The lowest energy per electron in the attractive Hubbard model on the tetrahelix

Spin-½ electrons move on an infinite one-dimensional lattice. The bonds are of three types:
  α (first neighbours): j–(j+1)
  β (second neighbours): j–(j+2)
  γ (third neighbours): j–(j+3)
Each site has six bonds.

  H = −Σ_bonds t T_ij + Σ_sites U d_i,

with T_ij = Σ_σ (c†_iσ c_jσ + h.c.), n_i = n_i↑ + n_i↓ and d_i = n_i↑ n_i↓. Here t = 1 and U = −1. What is the least x = x_c for which H + xN ≥ 0 at every electron number N? Then −x_c is the infimum of the energy per electron.

Bounds are rounded outwards (lower ones down, upper ones up), and Lanczos's values of Δ up. Percentages come from the printed bounds.

A lower bound on x_c. A pair of energy Δ shows that x_c ≥ −Δ/2. The one-electron band is ε = −2 cos k − 2 cos 2k − 2 cos 3k. Apply c†_i↑ c†_i↓, summed over the cells R with phase exp(ikR) at k = 0, to the empty lattice. Lanczos's recursion from this state has the diagonal elements −1, −6, −1.875, ≈−4.2339, ≈−2.6275 and squared couplings 24, 64/3, 3581/192, ≈17.410. Numbers marked ≈ are rounded from exact fractions, which the later steps use. Two vectors give Δ = −3.5 − √(6.25 + 24) ≤ −9.0000, and further ones −10.8258, −11.3942 and −11.6264.
A larger basis has every configuration, up to translation, that H reaches in a few steps from a pair within one site. With 73 of them, the lowest Δ is about −11.983 at k = 0, −10.152 at π/6, −5.512 at π/3, −4.437 at π/2, −6.083 at 2π/3, −5.527 at 5π/6 and −4.123 at π. At k = 0 the proved bounds are:
steps | configurations | x_c is at least
1 | 7 | 4.5960
2 | 13 | 5.4844
3 | 19 | 5.7463
4 | 25 | 5.8544
6 | 37 | 5.9389
9 | 55 | 5.9781
12 | 73 | 5.9916
One electron at k = 0 has energy at most −6.0000, so x_c ≥ 6, which is better.

An upper bound. Spread the terms of one cell of H + xN over equivalent places in a cluster operator h, or in several (I, II, …). The whole is then a positive sum of symmetric copies of these, so if the empty state is lowest in each, it is an exact ground state. The table has the least x for which this was proved, with each type of term's total shared equally and with the shares optimized. In equal sharing, each of several clusters counts once for every symmetric copy that it has per cell.
row | sites | bonds | equal weights | optimized | excess over 6 | seconds
(a) | 0 1; 0 2; 0 3 | 1α; 1β; 1γ | 6.256 | 6.256 | 4.3% | <0.1
(b) | 0 1 3 | 1α 1β 1γ | 6.173 | 6.173 | 2.9% | <0.1
(c) | 0 1 2 3 | 3α 2β 1γ | 6.406 | 6.132 | 2.2% | <0.1
(d) | 0 1 2 3 4 | 4α 3β 2γ | 6.145 | 6.106 | 1.8% | <0.1
(e) | 0 1 2 3 4 5 | 5α 4β 3γ | 6.228 | 6.089 | 1.5% | 0.3
(f) | 0 1 2 3 4 5 6 | 6α 5β 4γ | 6.329 | 6.077 | 1.3% | 1

Row (a), with sites numbered from 1 as listed, has bonds α 12 in I, β 12 in II and γ 12 in III. At x = 6.26, take
  h on I = −T_12 − 0.334(d_1 + d_2)/2 + 2.086(n_1 + n_2)/2.
  h on II = −T_12 − 0.333(d_1 + d_2)/2 + 2.087(n_1 + n_2)/2.
  h on III = −T_12 − 0.333(d_1 + d_2)/2 + 2.087(n_1 + n_2)/2.
With 1, 2, … electrons the lowest levels are all positive: about 0.04, 0.0008, 1.96, 3.84 on I; 0.04, 0.002, 1.96, 3.84 on II; 0.04, 0.002, 1.96, 3.84 on III. So x_c ≤ 6.26. The table's 6.256 has a separate certificate, not shown, with less rounded coefficients.

Row (b) has bonds α 12, β 23, γ 13. At x = 6.18, take
  h = −T_12 − T_23 − T_13 − 0.334 d_1 − 0.333 d_2 − 0.333 d_3 + 2.06 n_1 + 2.06 n_2 + 2.06 n_3.
The levels are all positive: about 0.06, 0.005, 2.95, 5.68, 8.63, 11.36. So x_c ≤ 6.18. The table's 6.173 has a separate certificate.

Row (c) has bonds α 12 23 34, β 13 24, γ 14. At x = 6.14, take
  h = −0.982(T_12 + T_34)/2 − 0.018 T_23 − (T_13 + T_24)/2 − T_14 − 0.748(d_1 + d_4)/2 − 0.252(d_2 + d_3)/2 + 4.116(n_1 + n_4)/2 + 2.024(n_2 + n_3)/2.
The levels are all positive: about 0.03, 0.004, 1.00, 1.94, 3.86, 5.71, 8.60, 11.28. So x_c ≤ 6.14. The table's 6.132 has a separate certificate.

Row (d) has bonds α 12 23 34 45, β 13 24 35, γ 14 25. At x = 6.11, take
  h = −0.541(T_12 + T_45)/2 − 0.459(T_23 + T_34)/2 − 0.764(T_13 + T_35)/2 − 0.236 T_24 − (T_14 + T_25)/2 − 0.364(d_1 + d_5)/2 − 0.419(d_2 + d_4)/2 − 0.217 d_3 + 2.342(n_1 + n_5)/2 + 2.519(n_2 + n_4)/2 + 1.249 n_3.
The levels are all positive: about 0.02, 0.002, 1.02, 1.96, 3.39, 4.71, 6.23, 7.67, 9.47, 11.22. So x_c ≤ 6.11. The table's 6.106 has a separate certificate.

Row (f) is best, and equal weights reach only 6.145. Result: 6 ≤ x_c ≤ 6.077. So no larger complex can lie more than 0.077 per electron below the best of the trial states. The upper bound comes from row (f), by a separate certificate that is not shown.